Rydberg blockade on a 10-site patch of the honeycomb lattice, at detuning Δ = 3

10 atoms sit on a triangular grid of spacing 1 (dots are empty):
   1   2   .   3
 .   .   4   5
   6   7   .   .
 8   .   9  10
A radius of 2.3 blockades 27 pairs. No such pair may be doubly excited. In units of half the Rabi frequency, H = −Σ σˣᵢ − Δk on the allowed configurations, where k counts excited atoms and Δ = 3. Bound the lowest energy E₀.

Bounds, including those on Hψ/ψ, ⟨k⟩ and the cliques' levels, are rounded outwards (lower ones down, upper ones up). Widths come from the printed bounds.

Keeping the blockade only inside the cliques {1,2,6}, {3}, {4,5,7,9,10}, {8} enlarges the space, which can only lower the energy. Each clique is then a superatom whose drive grows as √size, with lowest level −(3 + √(9 + 4×5))/2 > −4.193, −(3 + √(9 + 4×3))/2 > −3.792 and −(3 + √(9 + 4×1))/2 > −3.303, so E₀ ≥ −4.193 − 3.792 − 2×3.303 = −14.591.

Off-diagonal elements are ≤ 0, so E₀ ≥ min Hψ/ψ for any ψ > 0 (Barta). The N(k) configurations with k excitations leave at most F(k) atoms free to be excited. Take ψ = 1.47ᵏ. Then Hψ/ψ (last column) is lowest for an excited set that leaves the most free:
k | N | such a set | its free atoms | F | −k/1.47 − 3k − 1.47F ≥
0 | 1 | {} | {1…10} | 10 | −14.7
1 | 10 | {3} | {1,6…10} | 6 | −12.51
2 | 18 | {1,3} | {8,9,10} | 3 | −11.78
3 | 8 | {1,3,8} | {10} | 1 | −12.52
4 | 1 | {1,3,8,10} | {} | 0 | −14.73
So this ψ gives E₀ ≥ −14.73. From above, ψ = 5.8ᵏ weights the rows by N×33.64ᵏ, mostly k = 2 (1.27%), k = 3 (18.96%) and k = 4 (79.75%). The unrounded weights give ⟨k⟩ ≥ 3.784, so E₀ ≤ −(3 + 2/5.8)⟨k⟩ ≤ −12.65.

Now let ψ be any function of k. Barta gives E₀ ≥ −13.38 if every ratio r(k) = ψ(k+1)/ψ(k) has F(k)r(k) ≤ 13.38 − 3k − k/r(k−1). Rounding each down:
  r(0) = 13.38/10 → 1.338
  r(1) = (13.38 − 3 − 1/1.338)/6 → 1.605
  r(2) = (13.38 − 6 − 2/1.605)/3 → 2.044
  r(3) = (13.38 − 9 − 3/2.044)/1 → 2.912
and finally 13.38 − 12 − 4/2.912 ≈ 0.0064 ≥ 0. This is a tridiagonal eigenproblem with squared off-diagonals (k+1)F(k) = 10, 12, 9, 4. Rayleigh's upper bound replaces F(k) by its mean (k+1)N(k+1)/N(k), giving 10, 2²×18/10 ≈ 7.20, 3²×8/18 ≈ 4.00, 4²×1/8 ≈ 2.00.

Or each excited atom brings its own factor:
atoms | neighbours | factor | true occupation ≈
3, 8 | 3: {2,4,5} | 2.99 | 0.91
1, 10 | 1: {2,4,6,7} | 2.99 | 0.91
2, 5, 6, 9 | 2: {1,3…7} | 0.27 | 0.001
4, 7 | 4: {1,2,3,5,6,7,9,10} | 0.14 | <0.0001
Of the 38 configurations, none is worse than the first of these three:
  {3,7} excited, none free: −6 − 1/2.99 − 1/0.14 ≥ −13.478
  {5,6} excited, none free: −6 − 2/0.27 ≥ −13.408
  {1,5,8} excited, none free: −9 − 2/2.99 − 1/0.27 ≥ −13.373
So E₀ ≥ −13.478, against −14.73 with one factor.

Barta's and Rayleigh's bounds, each optimized separately, with parameters counted after symmetry and widths relative to the 1.219589 that driving provably gains below −12:
  ψ(k), from the two tridiagonal eigenvalues (4 parameters): [−13.3758, −12.6695], 58%
  a factor per excited atom (4 parameters): [−13.3376, −13.2192], 9.7%
  × a function of k (7 parameters): [−13.2236, −13.2194], 0.34%
  × a factor per free atom (9 parameters): [−13.22031, −13.21958], 0.060%
  × pair factors at distance 2 in the blockade graph (14 parameters): [−13.219600, −13.219589], <0.001%
  eigenvector (all 38 configurations): [−13.219590, −13.219589]

Eigenvectors also give E₀ ≥ −12.3126 at Δ = 2.75 and −14.1384 at 3.25. By concavity in Δ, the ground state's ⟨k⟩ lies between 4(13.219589 − 12.3126) = 3.627956 and 4(14.1384 − 13.219589) = 3.675244. So a measurement finds the one maximum independent set with probability ≥ ⟨k⟩ − 3 ≥ 0.627956 (numerically 0.70).